N-representability conditions along a potential curve: starting from 10 electrons in 7 orbitals of SeF⁺ at 1.48 Å

We compare three geometries.
A. SeF⁺, with its nuclei 1.48 Å apart along z.
B. SeF⁺, with its nuclei 2.00 Å apart along z.
C. SeF⁺, with its nuclei 2.85 Å apart along z.

We keep 10 electrons in 7 localized ROHF/def2-TZVP orbitals of the triplet, and freeze the other 32. Filled in the mean field: 1 = s(Se), 2 = px(F), 3 = py(F), 4 = σ(Se–F). Half filled: 5 = px(Se), 6 = py(Se). Empty: 7 = σ*(Se–F).

H = Σ h_pq E_pq + ½ Σ (pq|rs)(E_pq E_rs − δ_qr E_ps), where E_pq = a_p†a_q + b_p†b_q, and a and b annihilate up and down electrons. Our bounds are for this finite model, defined by these rounded integrals, with h_pq = h_qp, (pq|rs) = (qp|rs) = (rs|pq) and all others zero. Repulsion integrals under 15 were replaced by their mean field. All energies are in millihartree. H leaves out the nuclear repulsion and the frozen electrons' energy, which change with the geometry, so only the gaps can be compared between geometries. Each integral is given at A/B/C.
h11 = −4316/−4085/−3788, h22 = −6049/−5546/−5152, h33 = −6049/−5546/−5152, h44 = −7052/−5480/−4315, h55 = −4000/−3643/−3276, h66 = −4000/−3643/−3276, h77 = −4379/−4318/−4193, h14 = −218/−227/−146, h17 = −428/−346/−187, h25 = 413/210/14, h36 = 413/210/14, h47 = 724/791/862
(11|11) = 522/514/504, (11|22) = 293/238/178, (11|33) = 293/238/178, (11|44) = 354/320/299, (11|55) = 452/461/461, (11|66) = 452/461/461, (11|77) = 397/378/324, (22|22) = 832/873/922, (22|33) = 753/788/831, (22|44) = 772/653/521, (22|55) = 346/256/178, (22|66) = 333/252/177, (22|77) = 479/469/499, (33|33) = 832/873/922, (33|44) = 772/653/521, (33|55) = 333/252/177, (33|66) = 346/256/178, (33|77) = 479/469/499, (44|44) = 984/686/454, (44|55) = 386/320/281, (44|66) = 386/320/281, (44|77) = 568/502/436, (55|55) = 451/465/467, (55|66) = 399/410/412, (55|77) = 382/356/299, (66|66) = 451/465/467, (66|77) = 382/356/299, (77|77) = 444/440/435
(14|14) = 0/23/39, (15|15) = 99/103/103, (16|16) = 99/103/103, (17|17) = 58/61/52, (23|23) = 39/42/46, (24|24) = 92/41/23, (25|25) = 46/15/0, (27|27) = 23/18/22, (34|34) = 92/41/23, (36|36) = 46/15/0, (37|37) = 23/18/22, (47|47) = 122/165/217, (56|56) = 26/27/28, (57|57) = 23/20/0, (67|67) = 23/20/0
(11|17) = −29/−20/0, (11|25) = 39/25/0, (11|36) = 39/25/0, (11|47) = 47/85/124, (22|14) = 0/17/18, (22|17) = 72/58/31, (22|25) = −127/−83/−16, (22|36) = −110/−72/0, (22|47) = −173/−234/−300, (33|14) = 0/17/18, (33|17) = 72/58/31, (33|25) = −110/−72/0, (33|36) = −127/−83/−16, (33|47) = −173/−234/−300, (44|14) = 24/34/24, (44|17) = 91/68/31, (44|25) = −86/−39/0, (44|36) = −86/−39/0, (44|47) = −191/−162/−119, (55|25) = 28/24/0, (55|36) = 19/19/0, (55|47) = 21/64/104, (66|25) = 19/19/0, (66|36) = 28/24/0, (66|47) = 21/64/104, (77|17) = 29/29/19, (77|25) = −19/−15/0, (77|36) = −19/−15/0, (77|47) = −51/−57/−101
(12|15) = 21/0/0, (13|16) = 21/0/0, (14|17) = 21/36/45, (15|24) = 19/0/0, (15|57) = 15/0/0, (16|34) = 19/0/0, (16|67) = 15/0/0, (24|27) = −22/−22/−22, (24|57) = 24/0/0, (25|36) = 37/0/0, (25|47) = 57/41/0, (34|37) = −22/−22/−22, (34|67) = 24/0/0, (36|47) = 57/41/0

We want one set of conditions that bounds the energy E of the lowest triplet well at all three geometries. Which are needed where? The variational 2-RDM (two-electron reduced density matrix) lower bound, or bootstrap, is a semidefinite program. Its unknowns are the one- and two-body moments (expectation values), and it minimizes ⟨H⟩ under conditions that the true state meets. The moments that it finds, the minimizer, need not be those of any state. They can be taken real, and averaged over spin rotations and the changes of orbitals' signs that leave H unchanged. For an open shell, averaging over rotations makes the program smaller but the bound weaker. We start with the sum rules ⟨N⟩ = 10, ⟨E_pq N⟩ = 10⟨E_pq⟩ and ⟨S²⟩ = 2, and with ⟨O†O⟩ ≥ 0 for every O that removes two electrons (the P condition), adds two (Q) or moves one (G). At each step we try further conditions, going on to larger ones, up to a limit, if none gains much. We shortlist them by their results, and from that list keep the cheapest that lowers the largest gap at least half as much as the best.

For orbital 1, say, α1 = a1†a1, β1 = b1†b1, α1′ = 1 − α1, n1 = E11, m1 = 2 − n1, q1 = n1 − 1, S1 is its spin, and z1, s1 and d1 project on zero, single and double occupation. Numbers are computed in floating point unless they are called proved. Proved bounds are rounded outwards. Unproved energies and gains can be off by 1 in their last digit, as we round them so that they add up. Working uses the printed numbers, an expectation value given without working uses the unrounded moments, and a 0 may be a small number rounded.

The upper bounds come from trial states. Their main configurations are given as the number of electrons in each orbital, with their weights rounded down.
At A, the lowest triplet eigenvector is at −33126.730, with 2222110 98.7%, 2220112 0.19%, 2121211 0.18%, 2211121 0.18%, 1222111 0.15%, 0222112 0.13%.
At B, the lowest triplet eigenvector is at −29127.282, with 2222110 93.1%, 2220112 2.6%, 2122210 0.87%, 2212120 0.87%, 2121211 0.79%, 2211121 0.79%.
At C, the lowest triplet eigenvector is at −26293.602, with 2222110 68.4%, 2220112 29.9%, 1221112 0.91%, 2221111 0.42%, 1222111 0.17%, 0222112 0.03%.

Step 1. P, Q and G leave gaps of 1.642, 2.706 and 1.214.

We look at A. We show a few of the moments, rounded, in units of 10⁻⁴. We mostly pick ones that differ a lot from the trial state's, or that a test below depends on.
moment | meaning | trial state | minimizer
d7 | σ*(Se–F) doubly occupied | 39 | 58
m1 | holes in s(Se) | 49 | 68
s5 | px(Se) singly occupied | 9957 | 9941
m1n7 | holes in s(Se) times electrons in σ*(Se–F) | 79 | 132
m4n7 | holes in σ(Se–F) times electrons in σ*(Se–F) | 122 | 130
E71 | an electron from s(Se) to σ*(Se–F) | 76 | 78
E71² | a pair from s(Se) to σ*(Se–F) | −747 | −964
Against the trial state, the minimizer changes the terms of H that move no electrons by +2.73. Among the others, it saves most on moving a pair from s(Se) to σ*(Se–F) (−1.26), then an electron from s(Se) to σ*(Se–F) (−1.00), then a pair from σ(Se–F) to σ*(Se–F) (−0.74).

To find the numbered tests, we scan thousands of simple inequalities at the minimizer, and pick a few that it breaks, favouring short ones with a large estimated gain.

(1) An odd number of electrons in σ(Se–F) and σ*(Se–F) leaves a net spin. With Y = 2 m1 + m4 − n7 − 1 and T = S4 + S7, Y + 2Tz is odd, so its square is at least 1, and averaging over rotations gives 3Y² + 4T² ≥ 3.
⟨Y²⟩ = ⟨1 − m4 + 3 n7 + 8 z1 + 2 z4 + 2 d7 + 4 m1m4 − 4 m1n7 − 2 m4n7⟩ = 10000 − 83 + 3(153) + 8(25) + 2(22) + 2(58) + 4(7) − 4(132) − 2(130) = 9976
⟨T²⟩ = ⟨¾ s4 + ¾ s7 + 2 S4·S7⟩ = ¾(39) + ¾(37) + 2(−26) = 5
⟨3Y² + 4T² − 3⟩ = 3(9976) + 4(5) − 30000 = −52, which is impossible. The trial state gives 86.

We look at B.
moment | meaning | trial state | minimizer
d7 | σ*(Se–F) doubly occupied | 329 | 378
m4n7 | holes in σ(Se–F) times electrons in σ*(Se–F) | 1329 | 1420
S5·S7 | spin correlation of px(Se) and σ*(Se–F) | 1 | 150
S6·S7 | spin correlation of py(Se) and σ*(Se–F) | 1 | 150
E71² | a pair from s(Se) to σ*(Se–F) | −885 | −1191
Against the trial state, the minimizer changes the terms of H that move no electrons by +4.85. Among the others, it saves most on moving a pair from s(Se) to σ*(Se–F) (−1.87), then an electron from σ(Se–F) to σ*(Se–F) (−1.47), then two electrons from px(F) and σ(Se–F) to px(Se) and σ*(Se–F) (−1.14).

(2) The spin of px(Se) can couple to σ*(Se–F) only while that holds one electron, and S5·S7 is −¾ in a singlet and ¼ in a triplet. So S5·S7 ≤ ¼ s7.
⟨¼ s7 − S5·S7⟩ = ¼(185) − 150 ≈ −104, which is impossible. The trial state gives 44. Mixing in 104/148 ≈ 70% of the trial state would repair it, so alone it can close at most that much of the gap.

Erdahl's T2 condition is ⟨O†O + OO†⟩ ≥ 0 for any sum O of products of a creator followed by two annihilators. The three-body terms cancel.
(3) This tests a diagonal element of T2 on σ(Se–F), py(Se) and σ*(Se–F), with u = E67a4, writing (u,v) for ⟨u†v + vu†⟩.
(u,u) = ⟨½ m4 + ½ n7 + ½ m4q6 − ½ m4n7 − ½ q6n7 − 2 S6·S7⟩ = ½(805) + ½(941) + ½(104) − ½(1420) − ½(134) − 2(150) = −152, which is impossible. The trial state gives 122. So alone it can close at most 152/274 ≈ 55% of the gap.

We look at C.
moment | meaning | trial state | minimizer
m4 | holes in σ(Se–F) | 6130 | 5765
S4·S5 | spin correlation of σ(Se–F) and px(Se) | −36 | 729
S4·S6 | spin correlation of σ(Se–F) and py(Se) | −36 | 729
E41 | an electron from s(Se) to σ(Se–F) | 744 | 838
E74 | an electron from σ(Se–F) to σ*(Se–F) | 155 | −519
Against the trial state, the minimizer changes the terms of H that move no electrons by +5.57. Among the others, it saves most on moving an electron from σ(Se–F) to σ*(Se–F) (−34.33).

(4) The spin of py(Se) can couple to σ(Se–F) only while that holds one electron. So S4·S6 ≤ ¼ s4.
⟨¼ s4 − S4·S6⟩ = ¼(770) − 729 = −536.5, which is impossible. The trial state gives 70.

T1 is like T2, but for products of three annihilators. T2′ extends T2 by letting each of its two squares add its own single annihilators, on any of the same orbitals, to O. Braces limit O to some orbitals. Three sets in braces give the orbitals for each of O's three factors. Doublet or quartet limits O to that spin. We can ask that a few orbitals have a positive reduced density matrix, with only the electron numbers and spins that the other orbitals can complete. Its higher moments are new unknowns, shared with any other condition on those orbitals.
A condition's cost is its number of Lagrange multipliers: one for an equation or inequality, and r(r + 1)/2 for each spin block with r rows, which makes 3724 for P, Q and G. Its gain is the rise in the bound when we add it and solve again.
To search for good orbitals for a type of condition, we estimate the gains of many choices at one geometry, solve with up to three of the most promising, and list the best at that geometry. Other candidates may just take the orbitals of a numbered test. In all we solve with 22 conditions, and list 13.
condition | cost | gain at A | gain at B | gain at C | largest gap
(3) alone | 1 | 0.000 | 0.096 | 0.000 | 2.610
(2) alone | 1 | 0.000 | 0.152 | 0.000 | 2.554
(4) alone | 1 | 0.000 | 0.000 | 0.035 | 2.706
density matrix of {4,6} | 14 | 0.000 | 0.010 | 0.038 | 2.696
density matrix of {1,4,7} | 77 | 0.034 | 0.121 | 0.039 | 2.585
density matrix of {4,6,7} | 77 | 0.029 | 0.422 | 0.145 | 2.284
density matrix of {5,6,7} | 77 | 0.010 | 0.513 | 0.045 | 2.193
T2′ on {1,2} | 81 | 0.000 | 0.000 | 0.000 | 2.706
T2′ on {4,5} | 81 | 0.000 | 0.000 | 0.027 | 2.706
(1) for every choice of orbitals | 105 | 0.021 | 0.001 | 0.010 | 2.705
quartet T2 on {1,4,6,7} | 300 | 0.109 | 0.152 | 0.030 | 2.554
T2 on {4,7}†{5,6}{1,4,7} | 378 | 0.234 | 0.542 | 0.135 | 2.164
T1 on {5,6,7}{5,6,7}{1,4,6,7} | 379 | 0.000 | 0.515 | 0.121 | 2.191
We keep the density matrix of {5,6,7}, and the gaps become 1.632, 2.193 and 1.169.

Step 2. The largest gap is at B.
moment | meaning | trial state | minimizer
z1 | s(Se) empty | 21 | 40
S1·S5 | spin correlation of s(Se) and px(Se) | 3 | 20
S5·S7 | spin correlation of px(Se) and σ*(Se–F) | 1 | 57
S6·S7 | spin correlation of py(Se) and σ*(Se–F) | 1 | 57
E74 | an electron from σ(Se–F) to σ*(Se–F) | −39 | −75

(5) The spin of px(Se) can couple to s(Se) only while that holds one electron. So S1·S5 ≤ ¼ s1.
⟨¼ s1 − S1·S5⟩ = ¼(51) − 20 = −7.25, which is impossible. The trial state gives 7.2.

(6) W = 3 S4·S7 − 5 S6·S7 vanishes unless σ*(Se–F) has an unpaired electron. If only orbital 4 has one too, W ≥ −9/4, and if only 6 has, W ≥ −5/4. If both have, W is −½ in the quartet and −3 or 4 in the doublets. So W ≥ −3 s7.
⟨3 s7 + 3 S4·S7 − 5 S6·S7⟩ = 3(229) + 3(−155) − 5(57) = −63, which is impossible. The trial state gives 168. So alone it can close at most 63/231 ≈ 27% of the gap.

We solve with 31 conditions, and list 12. From a long list like this one we also drop some at random, but never the best of all at that geometry.
condition | cost | gain at A | gain at B | gain at C | largest gap
(6) alone | 1 | 0.000 | 0.040 | 0.000 | 2.153
(5) for every choice of orbitals | 42 | 0.000 | 0.133 | 0.089 | 2.060
density matrix of {4,5,7} | 77 | 0.027 | 0.165 | 0.124 | 2.028
T2′ on {1,5} | 81 | 0.000 | 0.000 | 0.000 | 2.193
(6) for every choice of orbitals | 210 | 0.000 | 0.055 | 0.036 | 2.138
T1 on {1,2,4,7} | 220 | 0.021 | 0.015 | 0.008 | 2.178
quartet T2 on {1,4,5,7} | 300 | 0.100 | 0.080 | 0.043 | 2.113
T1 on {4,7}{1,6,7}{1,5,6,7} | 396 | 0.000 | 0.091 | 0.084 | 2.102
T2′ on {1,4,7} | 606 | 0.012 | 0.070 | 0.027 | 2.123
T2 on {1,4,7}†{5,6}{1,4,7} | 837 | 0.495 | 0.591 | 0.246 | 1.602
T1 on {1,4,5,6,7} | 875 | 0.009 | 0.153 | 0.099 | 2.040
T1 on {4,7}{4,5,6,7}{1,2,5,6,7} | 1008 | 0.000 | 0.146 | 0.201 | 2.047
We keep T2 on {1,4,7}†{5,6}{1,4,7}, and the gaps become 1.137, 1.602 and 0.923.

Step 3. The largest gap is at B.
moment | meaning | trial state | minimizer
d7 | σ*(Se–F) doubly occupied | 329 | 316
S4·S5 | spin correlation of σ(Se–F) and px(Se) | −5 | −57
S4·S6 | spin correlation of σ(Se–F) and py(Se) | −5 | −57
E74 | an electron from σ(Se–F) to σ*(Se–F) | −39 | −61
E71² | a pair from s(Se) to σ*(Se–F) | −885 | −1071

(7) This tests the amplitude for moving a pair from s(Se) to σ*(Se–F) with the T1 operators u = a4a7b7, v = a1a7b7 and w = a1b1a4.
(u,u) = ⟨α4α7β7 + α4′α7′β7′⟩ = ⟨½ m4 + d7 − ½ m4n7⟩ = ½(765) + 316 − ½(1332) = 32.5
(v,v) = ⟨α1α7β7 + α1′α7′β7′⟩ = ⟨½ m1 + d7 − ½ m1n7⟩ = ½(119) + 316 − ½(214) = 268.5
(w,w) = ⟨α1β1α4 + α1′β1′α4′⟩ = ⟨1 − m1 − ½ m4 + z1 + ½ m1m4⟩ = 10000 − 119 − ½(765) + 36 + ½(61) = 9565
(u,v) = ⟨−a4†a1 + a4†a1α7 + a4†a1β7⟩ = ⟨−½ E41 + ½ E41n7⟩ = −½(203) + ½(347) = 72
(u,w) = ⟨a7†b7†b1a1⟩ = ⟨½ E71²⟩ = ½(−1071) = −535.5
(v,w) = ⟨−a7†b7†b1a4⟩ = ⟨−½ E71E74⟩ = −½(576) = −288
For O = 20u − 4v + w, (O,O) = 400(32.5) + 16(268.5) + 9565 − 160(72) + 40(−535.5) − 8(−288) = −3775, which is impossible. The trial state gives 2812.

We solve with 27 conditions, and list 12.
condition | cost | gain at A | gain at B | gain at C | largest gap
T2′ on {1,4} | 81 | 0.000 | 0.000 | 0.000 | 1.602
(7) for every choice of orbitals | 210 | 0.000 | 0.026 | 0.007 | 1.576
quartet T2 on {1,4,6,7} | 300 | 0.002 | 0.123 | 0.009 | 1.479
density matrix of {1,5,6,7} | 427 | 0.485 | 0.274 | 0.017 | 1.328
density matrix of {1,4,5,7} | 427 | 0.306 | 0.390 | 0.223 | 1.212
T2′ on {1,4,7} | 606 | 0.044 | 0.180 | 0.001 | 1.422
T2′ on {3,6,7} | 606 | 0.005 | 0.002 | 0.090 | 1.600
T1 on {1,4,7}{1,5,6,7}{4,5,6,7} | 796 | 0.015 | 0.224 | 0.001 | 1.378
T1 on {1,4,5,6,7} | 875 | 0.015 | 0.224 | 0.001 | 1.378
quartet T2 on {1,2,4,5,7} | 1275 | 0.020 | 0.180 | 0.029 | 1.422
T1 on {1,2,4,5,6,7} | 2695 | 0.062 | 0.272 | 0.107 | 1.330
T2′ on {1,2,4,5,7}†{1,4,7}{1,5,7} | 3705 | 0.204 | 0.235 | 0.139 | 1.367
We keep the density matrix of {1,4,5,7}, and the gaps become 0.831, 1.212 and 0.700.

In one more step we find no promising test that differs much from the earlier ones. We solve with 11 conditions, but the one that we would keep lowers the largest gap by only 9%. We stop without it.

The non-parallelity error, the largest gap less the smallest, has gone from 1.492 to 0.512. For comparison, P, Q and G would leave 1.424, 1.935 and 0.765 with all of T1 at a cost of 6958, or 0.076, 0.257 and 0.196 with all of T2′ at a cost of 74781.

For the member of the multiplet with Sz = S, which S₊ annihilates, instead of the average over rotations, P, Q and G alone would cost 10675 and leave an energy gap of 0.230 at A, 0.916 at B and 0.246 at C.

For the conditions that we kept, the Lagrange multipliers write H as a constant plus terms with nonnegative expectation values (a sum-of-squares certificate, too long to print). Rounding them and the trial states, checking in exact arithmetic and rounding the result outwards proves −33127.561 ≤ E(A) ≤ −33126.730, −29128.494 ≤ E(B) ≤ −29127.281 and −26294.303 ≤ E(C) ≤ −26293.601.
Evaluating the certificate in the trial state shows where the remaining gap at B is, rounded so as to add up: 0.050 in P, 0.369 in Q, 0.561 in G, 0.028 in the density matrix of {5,6,7}, 0.066 in T2 on {1,4,7}†{5,6}{1,4,7} and 0.138 in the density matrix of {1,4,5,7}.